Closed-form bounds for a C₂₃H₁₇ radical with four hexagons in the Hubbard model

The molecule is C₂₃H₁₇, with the SMILES C=Cc1c2ccccc2c([CH]c2ccccc2)c2ccccc12. Its 23 carbons, numbered in that order, have one π orbital each, and the 26 bonds are 1–2–…–17, 18–19–20–21–22–23, 3–23, 4–9, 10–18, 12–17 and 18–23. The Hamiltonian is H = −t Σ hᵢⱼ + U Σ nᵢ↑nᵢ↓, where hᵢⱼ = Σσ (c†ᵢσ cⱼσ + h.c.) hops along a bond. Here t = 1 and U = 12, so energies are in units of t.

We bracket E₀, the lowest energy of this finite lattice model with 23 π electrons, from the bond graph and its spectrum. Working figures are rounded, while bounds come from interval arithmetic.

Bounds are rounded outwards (lower ones down, upper ones up), and working figures to the nearest. Gaps and percentages come from the printed bounds, and a percentage after “at least” is rounded down.

The graph is bipartite, with the 12 atoms 1, 3, 5, 7, 9, 11, 13, 15, 17, 18, 20 and 22 on one sublattice and 11 on the other, so by Lieb's theorem the ground state has spin 1/2. Its adjacency matrix A has one zero eigenvalue, and the others are ±x, where y = x² solves y¹¹ − 26y¹⁰ + 289y⁹ − … − 336 = 0. So x = 2.525006, 2.130839, 2, 1.732051, 1.538910, 1.195837, 1 (four times) and 0.534418. Dropping the repulsion gives E₀ ≥ −2Σx ≥ −31.315.

Langer and Mattis's bound splits H − 69 by spin, into two copies of Tσ + 3Σsᵢ(nᵢσ − ½), where Tσ is one spin's hopping and sᵢ = 2nᵢ,−σ − 1 = ±1 is conserved. With s the diagonal matrix of those signs, each is at least −½tr√(A² + 9 − 3(As + sA)). Changing sign on one sublattice reverses only the last term, so by concavity it can be dropped:
E₀ ≥ 69 − tr√(A² + 9) ≈ 69 − 2(3.9212 + 3.6797 + 3.6056 + 3.4641 + 3.3717 + 3.2296 + 4×3.1623 + 3.0472) − 3 = −7.9366, and the certified bound is E₀ ≥ −7.937.

Counting closed walks avoids the eigenvalues. From tr A² = 52, Jensen's inequality gives E₀ ≥ 69 − 23√(52/23 + 9) ≥ −8.182. The graph has 26 bonds, 36 two-bond paths, 52 three-bond paths, seven three-armed stars and four 6-cycles, so tr A⁴ = 2×26 + 4×36 = 196 and tr A⁶ = 2×26 + 12×36 + 6×52 + 12×7 + 12×4 = 928. The Gauss rule with these moments of y = x² has nodes at the roots of 11y² − 68y + 60, 1.066 and 5.116, with weights 16.215 and 6.785. It can only overestimate √(y + 9), whose fourth derivative is negative, so E₀ ≥ −7.938, which recovers 99.6% of the 0.245 that Jensen lost.

For upper bounds, let the two spins fill the negative levels of −A with opposite staggered potentials ±Δ. At Δ = 5.8, with ω = √(x² + Δ²), each eigenvalue ±x contributes −x²/ω to the hopping energy and Δ/ω to the total staggered moment.

x | eigenvalues | ω | x²/ω | Δ/ω
2.525006 | 2 | 6.325793 | 1.007882 | 0.916881
2.130839 | 2 | 6.179035 | 0.734819 | 0.938658
2.000000 | 2 | 6.135145 | 0.651981 | 0.945373
1.732051 | 2 | 6.053098 | 0.495614 | 0.958187
1.538910 | 2 | 6.000687 | 0.394662 | 0.966556
1.195837 | 2 | 5.921995 | 0.241477 | 0.979400
1.000000 | 8 | 5.885576 | 0.169907 | 0.985460
0.534418 | 2 | 5.824569 | 0.049034 | 0.995782
0.000000 | 1 | 5.800000 | 0.000000 | 1.000000

The hopping energy is −8.510194, and the moment per atom is m = 0.9689284. Each atom's double occupancy is (1 − mᵢ²)/4, and uneven moments only lower the total, so this spin-density wave's repulsion is at most 69(1 − m²) ≈ 4.221265, and E₀ ≤ −4.288. A self-consistent unrestricted determinant reaches −4.292, with |n↑ − n↓| = 0.99 (1), 0.97 (2, 5, 6, 7, 8, 11, 13, 14, 15, 16, 17, 19, 20, 21, 22) and 0.96 (3, 4, 9, 10, 12, 18, 23) on the atoms in brackets.

A product of singlets puts the six-electron ground state on the hexagons {4, 5, 6, 7, 8, 9}, {12, 13, 14, 15, 16, 17} and {18, 19, 20, 21, 22, 23} (at most −1.3998 each) and the two-electron one on 2–3 and 10–11 (6 − √40 = −0.3246 each), and leaves one electron on atom 1. The other six bonds average to zero, so E₀ ≤ −4.848.

With the product of singlets, −7.937 ≤ E₀ ≤ −4.848, a gap of 64% of that state's binding energy from separate atoms. A matrix-product state of bond dimension 200 reaches −5.652, so at least 26% of that gap is on the upper side. Redoing the closed-form constructions at other U gives:

U | E₀ ≥ | ≤ spin-density wave | ≤ product of singlets | gap to the best of these
0.5 | −28.709 | −28.444 | −25.356 | 0.93%
1 | −26.385 | −25.581 | −22.926 | 3.1%
2 | −22.491 | −19.921 | −18.700 | 13%
4 | −16.982 | −11.972 | −12.662 | 34%
8 | −10.972 | −6.353 | −7.088 | 55%
16 | −6.165 | −3.231 | −3.673 | 68%